Temple's inequality for a Coulomb-plus-linear potential in five dimensions

(a) A particle in five dimensions has H = −∇² + V with V = 2r − 4/r (ħ²/2m = 1). E₀ is its lowest energy. Enclose E₀ from the mean and variance of H in simple states, with a proved bound on the next level.
(b) As in (a), with V = 2r − 6/r.

Bounds are rounded outwards (lower ones down, upper ones up), and energy variances are rounded up. Gaps and percentages come from the rounded numbers as printed.

(a) The ground state has no node, so work among radial states. Here ∇²ψ = ψ″ + 4ψ′/r, with weight r⁴.

Let E₁ be the next level in this sector. The Coulomb potential V₀ = −12/r has levels eₙ = −36/(n + 2)². Since
  r(V − V₀ − 8) = 2r² − 8r + 8 = 2(r − 2)² ≥ 0
min–max gives E₁ ≥ −4 + 8 = 4.

If E₁ ≥ ρ, then (H − E₀)(H − ρ) ≥ 0, so a state of mean energy η < ρ and variance σ² gives Temple's bounds η − σ²/(ρ − η) ≤ E₀ ≤ η. Take ρ = 4.

For ψ = φ = e^(−5r/3), (H + 25/9)ψ = (2r + 8/(3r))φ. Averaging over the normalized φ², ⟨rⁿ⁺¹⟩/⟨rⁿ⟩ = 3(n + 5)/10, so ⟨1/r²⟩ = 25/27, ⟨1/r⟩ = 5/6, ⟨r⟩ = 3/2 and ⟨r²⟩ = 27/10. Then
  (ψ, (H + 25/9)ψ) = ⟨2r + 8/(3r)⟩ = 3 + 20/9 = 47/9
  ‖(H + 25/9)ψ‖² = ⟨4r² + 32/3 + 64/(9r²)⟩ = 54/5 + 32/3 + 1600/243 = 34082/1215
so η = −25/9 + 47/9 = 22/9 and σ² = 34082/1215 − (47/9)² = 947/1215. Thus E₀ ≥ 22/9 − (947/1215)/(4 − 22/9) = 3673/1890 > 1.94.

So 1.94 ≤ E₀ ≤ 2.45, a gap of 16% of the kinetic energy (3.10). Numerically (uncertified) E₀ ≈ 2.334. On the same scale the lower bound misses it by 13%, and the upper by 3.7%. With the numerical E₁ ≈ 5.488 for ρ, this state would give about 2.188 (uncertified).

(b) The Coulomb potential V₀ = −12/r has levels eₙ = −36/(n + 2)². Since
  r(V − V₀ − 48/7) = 2r² − 48r/7 + 6 = 2(r − 12/7)² + 6/49 ≥ 0
min–max gives E₁ ≥ −4 + 48/7 = 20/7.

Take ρ = 20/7.

For ψ = φ = e^(−2r), (H + 4)ψ = (2r + 2/r)φ. Averaging over the normalized φ², ⟨rⁿ⁺¹⟩/⟨rⁿ⟩ = (n + 5)/4, so ⟨1/r²⟩ = 4/3, ⟨1/r⟩ = 1, ⟨r⟩ = 5/4 and ⟨r²⟩ = 15/8. Then
  (ψ, (H + 4)ψ) = ⟨2r + 2/r⟩ = 5/2 + 2 = 9/2
  ‖(H + 4)ψ‖² = ⟨4r² + 8 + 4/r²⟩ = 15/2 + 8 + 16/3 = 125/6
so η = −4 + 9/2 = 1/2 and σ² = 125/6 − (9/2)² = 7/12. Thus E₀ ≥ 1/2 − (7/12)/(20/7 − 1/2) = 25/99 > 0.252.

For ψ = (1 + r)φ with φ = e^(−5r/2), Hψ = (2r² − 17r/4 + 11/4)φ. Averaging over the normalized φ², ⟨rⁿ⁺¹⟩/⟨rⁿ⟩ = (n + 5)/5, so ⟨r⟩ = 1, ⟨r²⟩ = 6/5, ⟨r³⟩ = 42/25 and ⟨r⁴⟩ = 336/125. Then
  ‖ψ‖² = ⟨r² + 2r + 1⟩ = 6/5 + 2 + 1 = 21/5
  (ψ, Hψ) = ⟨2r³ − 9r²/4 − 3r/2 + 11/4⟩ = 84/25 − 27/10 − 3/2 + 11/4 = 191/100
  ‖Hψ‖² = ⟨4r⁴ − 17r³ + 465r²/16 − 187r/8 + 121/16⟩ = 1344/125 − 714/25 + 279/8 − 187/8 + 121/16 = 2509/2000
so η = (191/100)/(21/5) = 191/420 and σ² = (2509/2000)/(21/5) − (191/420)² < 0.0919. Thus E₀ ≥ 191/420 − 0.0919/(20/7 − 191/420) > 0.416.

So 0.416 ≤ E₀ ≤ 0.455, a gap of 0.92% of the kinetic energy (4.25). Numerically (uncertified) E₀ ≈ 0.4401. On the same scale the lower bounds 0.252 and 0.416 miss it by 4.4% and 0.57%, and the upper bounds 0.500 and 0.455 by 1.4% and 0.35%. With the numerical E₁ ≈ 4.197 for ρ, the last state would give about 0.4302 (uncertified).